The best order of 6 unequal ions in a quartic well

6 classical particles move on the x axis: 5 of kind A (charge q = 3, trap energy 0.75x⁴) and 1 of kind B (charge q = 4, trap energy x⁴). A pair at distance r adds qq′/r. Find the order in the ground state, and enclose its energy E₀.

Bounds, including the cost of other orders, are rounded outwards (lower ones down, upper ones up), and the closest rival's energy down and its slack up. Percentages come from the printed bounds.

In a fixed order each pair energy is convex in x′ − x, so it lies above its tangent at trial positions, a constant force qq′/r². The particles then decouple. With G the net force on one from the others, minimizing qx⁴/4 − Gx gives E ≥ E_trial − Σ [qx⁴/4 − Gx + ¾(G⁴/q)^(1/3)] for that whole order. Take AAAABA at −1.994, −1.252, −0.493, 0.306, 1.164, 1.99. For each later particle, a row gives the distance, the pair energy and the force on that particle.
A₁ | 0.742, 12.12938, 16.347 | 1.501, 5.996, 3.995 | 2.3, 3.91304, 1.701 | 3.158, 3.79987, 1.203 | 3.984, 2.25904, 0.567
A₂ | 0.759, 11.85771, 15.623 | 1.558, 5.77664, 3.708 | 2.416, 4.96689, 2.056 | 3.242, 2.77606, 0.856
A₃ | 0.799, 11.26408, 14.098 | 1.657, 7.242, 4.371 | 2.483, 3.62465, 1.46
A₄ | 0.858, 13.98601, 16.301 | 1.684, 5.34442, 3.174
B₅ | 0.826, 14.52785, 17.588
particle | G | qx³ | slack
A₁ | −23.813 | −23.785 | 1.1×10⁻⁵
A₂ | −5.896 | −5.888 | 2.5×10⁻⁶
A₃ | −0.311 | −0.359 | 0.00055
A₄ | 0.032 | 0.086 | 0.0021
B₅ | 6.343 | 6.308 | 3.7×10⁻⁵
A₆ | 23.645 | 23.642 | 1.4×10⁻⁷
The rows' pair energies sum to 28.09733 + 25.3773 + 22.13073 + 19.33043 + 14.52785, and the trap adds 27.34787. The minimum for AAAABA is therefore in [136.8088, 136.8116].

trial for AAAABA | lower | upper | gap/E₀
equal spacing 0.8 from −2, matched to the equilibrium | 132.2 | 137.2 | 3.7%
equilibrium rounded to 0.1 | 135.0 | 137.0 | 1.5%
equilibrium rounded to 0.01 | 136.56 | 136.82 | 0.19%
equilibrium rounded to 0.001 | 136.8088 | 136.8116 | 0.0020%

The closest rival, AAAAAB, taken at −1.998, −1.259, −0.503, 0.288, 1.061, 1.882, has the unbalanced forces −0.06, 0.071, −0.018, 0.011, −0.011, −0.015, so it can't go below its energy less its slack, 136.929 − 0.001 = 136.928. Certifying all 3 orders (up to reflection) at their equilibria, in interval arithmetic, took under 0.01 s.
rank | order | spacings | E, at least
1 | AAAABA | 0.74, 0.76, 0.80, 0.86, 0.83 | 136.8114
2 | AAAAAB | 0.74, 0.76, 0.79, 0.77, 0.82 | 136.929
3 | AAABAA | 0.74, 0.76, 0.89, 0.85, 0.75 | 137.078
The first equilibrium's energy is at most 136.8115. So 136.8114 ≤ E₀ ≤ 136.8115, and the ground state is AAAABA. Any inequivalent order costs at least 0.11 more, about 0.080% of E₀.